The spin of six strongly repelling electrons on a seven-site cluster with 11 bonds

The seven sites have one orbital each, and the 11 bonds are 1–2–3–4–5–6, 1–5, 2–6, 2–7, 3–6, 4–6 and 5–7. The Hamiltonian is H = −t Σ hᵢⱼ + U Σ nᵢ↑nᵢ↓, where hᵢⱼ = Σσ (c†ᵢσ cⱼσ + h.c.) hops along a bond. Here t = −1, so energies are in units of |t|.

This finite Hubbard model holds six electrons, and E(S) is its lowest energy with total spin S. Which spin does the ground state have at large U, and from which U on can that be proved?

Each U that suffices for the proof is rounded up, as are bounds marked ≤, and any U up to which a trial state wins is rounded down. Ratios and percentages come from the printed numbers.

The one-electron levels are −2.456024, −1.618034, −0.922903, 0, 0.618034, 1.065031 and 3.313896. The fully polarized state fills the lowest six, for an energy of −3.3139 at any U. There is one hole, and the product of the matrix elements −t is positive around every loop, so Nagaoka's theorem puts that state among the lowest at U = ∞. Let T be the hopping, P project on states with no doubly occupied site, and Q = 1 − P. At U = ∞ only PTP is left.

S | multiplets in P | in Q | lowest of T | lowest of PTP
0 | 35 | 455 | −9.9939 | −2.9181
1 | 63 | 525 | −9.0710 | −3.1159
2 | 35 | 105 | −6.8350 | −3.2152
3 | 7 | 0 | −3.3139 | −3.3139

The septet wins at U = ∞, and since that state feels no repulsion, its energy E* ≈ −3.3139 is an upper bound at every U. For another spin, let γ be the height of PTP above E*, and κ the depth of T below E*, so that Q(H − E*)Q ≥ U − κ. With B = QTP, the Schur complement shows that this spin lies above E* once U > κ + ‖B(PTP − E*)⁻¹B†‖, and more crudely once U > κ + ‖B‖²/γ. For S = 2 the crude value is about 3.5211 + 14.62/0.0987. Keeping all of QHQ gives the exact U at which the spin passes E*. Each value is rounded up and verified (0.4 s in all), and covers every larger U.

S | κ | γ | ‖B‖² | U that suffices: crude | with the resolvent | with all of QHQ
0 | 6.6800 | 0.3958 | 24.37 | 68.3 | 42.5 | 35.4
1 | 5.7571 | 0.1980 | 21.45 | 115 | 48 | 41.6
2 | 3.5211 | 0.0987 | 14.62 | 152 | 48.2 | 44

So the ground state is a septet for every U ≥ 44. The crude test asks for 3.5 times that, and the resolvent for 1.10 times. Trial states show where full polarization fails. Moving the top electron to the lowest orbital with its spin reversed gains 3.5211, and costs U times the double occupancy Σ⟨nᵢ↑⟩⟨nᵢ↓⟩ = 2×0.7075×0.1696 + 2×0.7639×0.2558 + 2×0.6852×0.0013 + 0.6869×0.1466 ≈ 0.733. A Gutzwiller factor g on the doubly occupied amplitudes trades one for the other.

g | ⟨T⟩ − E* ≤ | double occupancy ≤ | beats E* for U <
1 | −3.5210 | 0.73324 | 4.80
0.7 | −3.3511 | 0.57390 | 5.83
0.5 | −2.8646 | 0.40729 | 7.03
0.3 | −1.7810 | 0.19832 | 8.98
0.2 | −0.9669 | 0.09906 | 9.76
0.1 | −0.0291 | 0.02676 | 1.08
0.05 | 0.4494 | 0.00683 | never

The best state with one reversed spin beats E* up to U = 43.9. The threshold for full polarization therefore lies between 43.9 and 44. The table's best Gutzwiller state gets to 22% of the latter. Uncertified values of E(S) − E*, for the spins that depend on U, are:

U | S = 0 | S = 1 | S = 2
1 | −5.287 | −4.783 | −2.831
2 | −4.075 | −3.966 | −2.243
5 | −2.216 | −2.313 | −1.126
10 | −1.027 | −1.099 | −0.461
20 | −0.313 | −0.331 | −0.139
50 | 0.117 | 0.035 | 0.013
100 | 0.258 | 0.117 | 0.057

Other electron numbers N < 7 go the same way.

N | E* | other S | κ | γ | ‖B‖² | U with the resolvent | with all of QHQ
2 | −4.0741 (S = 1) | 0 | 0.8379 | 0.2161 | 13.72 | 20.8 | 15.9
3 | −5.0753 (S = 1/2) | 3/2 | −0.0783 | 0.0783 | 0.00 | 0 | 0
4 | −5.5861 (S = 1) | 0 | 2.5620 | 0.5407 | 21.27 | 19.9 | 14.7
4 | the same | 2 | −0.5891 | 0.5891 | 0.00 | 0 | 0
5 | −4.8092 (S = 1/2) | 3/2 | 2.6438 | 0.1372 | 15.70 | 54.5 | 50.2
5 | the same | 5/2 | −0.4303 | 0.4303 | 0.00 | 0 | 0